Cutting the dianion of dodecahexaene into fragments: lower bounds in the Hubbard model

The neutral parent is C₁₂H₁₄, with the SMILES C=CC=CC=CC=CC=CC=C. Its 12 carbons, numbered in that order, have one π orbital each, and the 11 bonds are 1–2–…–12. The Hamiltonian is H = −Σ tᵢⱼhᵢⱼ + U Σ nᵢ↑nᵢ↓, where hᵢⱼ = Σσ (c†ᵢσ cⱼσ + h.c.) hops along a bond. The hopping tᵢⱼ is 0.9 on 2–3, 4–5, 6–7, 8–9 and 10–11, and 1.1 on the other bonds, with U = 4.

We bound E₀, the lowest energy of this finite lattice model with 14 π electrons, using interacting pieces of at most four atoms.

Bounds are rounded outwards (lower ones down, upper ones up, after a tiny safety margin that can shift even round values). Gaps and percentages come from the printed numbers.

From above, the best determinant found, which breaks spin symmetry with |n↑ − n↓| up to 0.81, gives 1.031 and a Lanczos vector of spin 0 over 627,264 determinants gives E₀ ≤ −0.799, with a hopping energy of −12.0. For a lower bound, put xᵢ = nᵢ − 1 and qᵢ = xᵢ²/2. Since Σxᵢ = 2, the on-site terms equal 4Σqᵢ + 4, and any multiple μ(Σxᵢ − 2) can be subtracted. If H is cut into pieces, E₀ is at least the sum of their lowest eigenvalues, each taken over all electron numbers N and spins S (Anderson's bound).

Start with the bonds. Each term is shared equally among those of the 11 pieces that contain it. Here μ = 2.4, which leaves a constant of 8.8. Like pieces share a row.

piece | how many | N, S | energy ≥
−1.1h₁₂ + 4q₁ + 2q₂ − 2.4x₁ − 1.2x₂ | 2 | 3, 1/2 | −1.405
−0.9h₂₃ + 2(q₂ + q₃) − 1.2(x₂ + x₃) | 5 | 3, 1/2 | −1.101
−1.1h₃₄ + 2(q₃ + q₄) − 1.2(x₃ + x₄) | 4 | 2, 0 | −1.417

So E₀ ≥ 8.8 − 2×1.405 − 5×1.101 − 4×1.417 = −5.183. The pieces' ground states disagree: ⟨q₃⟩ is 0.147 in {3, 4} but 0.250 in {2, 3} (the symmetry-averaged trial state has 0.168). Moving a little of a term to the piece where it contributes the higher energy raises the sum.

The next table tunes the shares, then adds a free-electron piece that spans the whole graph (its minimum is −Σ|one-electron levels|), and then lets overlapping pieces trade terms Sᵢ·Sⱼ, xᵢxⱼ and longer hops that cancel in the sum. Each entry has its own tuned μ. A piece that lies inside a larger one is dropped.

pieces | how many | atoms in each | equal | tuned | free piece | trades | gap/hopping energy | seconds
bonds | 11 | 2 | −5.01 | −4.83 | −3.75 | −3.75 | 25% | 1.2
stars (an atom and its neighbours) | 10 | 3 | −2.64 | −2.11 | −2.11 | −1.86 | 8.8% | 2.0
connected sets of four | 9 | 4 | −2.12 | −1.34 | −1.34 | −1.33 | 4.4% | 3.5

For the connected sets of four, the three steps remove 59%, 0% and 1% of the equal shares' gap.

Here is a whole certificate on the connected sets of four, with the shares from the column “tuned” rounded. Here μ = 1.3, which leaves a constant of 6.6. Four pieces are left with no terms. Copies are images under the symmetry (1↔12, 2↔11, 3↔10, 4↔9, 5↔8, 6↔7). A piece's slack is its mean in the symmetry-averaged trial state less its bound.

piece | copies | N, S | energy ≥ | slack
−1.1h₁₂ − 0.9h₂₃ − 0.5h₃₄ + 4(q₁ + q₂) + 2.9q₃ + q₄ − 1.3(x₁ + x₂) − 0.9x₃ − 0.4x₄ | 2 | 5, 1/2 | −1.739 | 0.053
−0.6(h₃₄ + h₅₆) − 0.9h₄₅ + 1.1q₃ + 3q₄ + 3.1q₅ + 0.9q₆ − 0.4x₃ − 0.9x₄ − x₅ − 0.3x₆ | 2 | 4, 0 | −1.566 | 0.149
−0.5(h₅₆ + h₇₈) − 0.9h₆₇ + 0.9(q₅ + q₈) + 3.1(q₆ + q₇) − 0.3(x₅ + x₈) − (x₆ + x₇) | 1 | 5, 1/2 | −1.355 | 0.163

So E₀ ≥ 6.6 − 2×1.739 − 2×1.566 − 1.355 = −1.365. The slacks of all copies add up to 0.567, which is this certificate's gap up to rounding, and 53% of that lies in the piece on {3, 4, 5, 6} and its image. The best entry in the table of all the cuts gives −1.33 ≤ E₀ ≤ −0.799.